A pentagon in the magnetic field B = 6

The vertices are (0, 0), (1, 0), (5, 1), (3, 2) and (1, 1). Bound the lowest eigenvalue λ₁ of the continuum (−i∇ − A)², with curl A = B and hard walls.

Bounds, including that on |A|, are rounded outwards (lower ones down, upper ones up). Percentages come from the printed bounds.

The flux is 6×4.5/2π = 4.30 quanta. Take A = B(0.2x − 0.8y + 0.4, 0.2x − 0.2y − 0.5).

corner | A/B | squared
(0, 0) | (0.4, −0.5) | 0.41
(1, 0) | (0.6, −0.3) | 0.45
(5, 1) | (0.6, 0.3) | 0.45
(3, 2) | (−0.6, −0.3) | 0.45
(1, 1) | (−0.2, −0.5) | 0.29

So |A| ≤ 0.671B, and by the triangle inequality no √λₙ moves faster than 0.671 per unit of B. If the bound so carried for level n exceeds Ritz value n − 1, Lehmann–Goerisch restores tight lower bounds below n. Each step thus spends at least one level. At B = 0, where Lehmann–Goerisch starts the chain from Liu's bound on a higher level, 7.2215 ≤ λ₁ ≤ 7.2217. Each row carries one bound to the next field, checks it against the Ritz value below it, and encloses λ₁ there.

at the old B | new B | carried bound | Ritz | λ₁
λ₂₆ ≥ 92.22 | 0.05 | (√92.22 − 0.03355)² ≥ 91.57 | λ₂₅ ≤ 89.20 | 7.221 to 7.222
λ₂₃ ≥ 85.15 | 0.1 | (√85.15 − 0.03355)² ≥ 84.53 | λ₂₂ ≤ 81.44 | 7.222 to 7.223
λ₂₂ ≥ 80.18 | 0.15 | (√80.18 − 0.03355)² ≥ 79.58 | λ₂₁ ≤ 76.83 | 7.222 to 7.223
λ₂₀ ≥ 75.22 | 0.3 | (√75.22 − 0.10065)² ≥ 73.48 | λ₁₉ ≤ 71.69 | 7.225 to 7.226
λ₁₉ ≥ 71.06 | 0.55 | (√71.06 − 0.16775)² ≥ 68.25 | λ₁₈ ≤ 66.77 | 7.234 to 7.235
λ₁₇ ≥ 64.96 | 0.75 | (√64.96 − 0.1342)² ≥ 62.81 | λ₁₆ ≤ 61.84 | 7.246 to 7.247
λ₁₆ ≥ 61.40 | 1.15 | (√61.40 − 0.2684)² ≥ 57.26 | λ₁₅ ≤ 56.57 | 7.279 to 7.280
λ₁₄ ≥ 55.13 | 1.45 | (√55.13 − 0.2013)² ≥ 52.18 | λ₁₃ ≤ 51.59 | 7.313 to 7.314
λ₁₃ ≥ 51.27 | 1.8 | (√51.27 − 0.23485)² ≥ 47.96 | λ₁₂ ≤ 47.53 | 7.363 to 7.364
λ₁₂ ≥ 47.25 | 1.9 | (√47.25 − 0.0671)² ≥ 46.33 | λ₁₁ ≤ 45.81 | 7.379 to 7.380
λ₁₁ ≥ 45.56 | 2.45 | (√45.56 − 0.36905)² ≥ 40.71 | λ₁₀ ≤ 40.52 | 7.482 to 7.484
λ₁₀ ≥ 40.25 | 2.7 | (√40.25 − 0.16775)² ≥ 38.14 | λ₉ ≤ 37.87 | 7.538 to 7.539
λ₉ ≥ 37.63 | 3.15 | (√37.63 − 0.30195)² ≥ 34.01 | λ₈ ≤ 33.85 | 7.652 to 7.653
λ₈ ≥ 33.67 | 3.5 | (√33.67 − 0.23485)² ≥ 30.99 | λ₇ ≤ 30.62 | 7.752 to 7.753
λ₇ ≥ 30.55 | 3.9 | (√30.55 − 0.2684)² ≥ 27.65 | λ₆ ≤ 27.22 | 7.878 to 7.879
λ₆ ≥ 27.18 | 4.3 | (√27.18 − 0.2684)² ≥ 24.45 | λ₅ ≤ 24.17 | 8.017 to 8.018
λ₅ ≥ 24.11 | 5.05 | (√24.11 − 0.50325)² ≥ 19.42 | λ₄ ≤ 19.10 | 8.312 to 8.313
λ₄ ≥ 19.06 | 5.8 | (√19.06 − 0.50325)² ≥ 14.91 | λ₃ ≤ 14.82 | 8.649 to 8.650
λ₃ ≥ 14.76 | 6 | (√14.76 − 0.1342)² ≥ 13.74 | λ₂ ≤ 11.48 | 8.74666 to 8.74684

After 19 steps with 576 quintic functions (6.6 s), 8.74666 ≤ λ₁ ≤ 8.74684, a width of 0.012% of the magnetic shift, which is about 8.74684 − 7.2215 = 1.52534. Also 11.47 ≤ λ₂ ≤ 11.48. The Landau bound λ₁ ≥ B reaches 69% of λ₁, and the diamagnetic bound, which is the field-free 7.2215, reaches 83%. Uncertified, the field-free state has the position covariance C ≈ [0.246, 0.0574; 0.0574, 0.0728], so its shift B² det C/tr C ≈ 1.65 in the best linear gauge is 1.08 times the true one.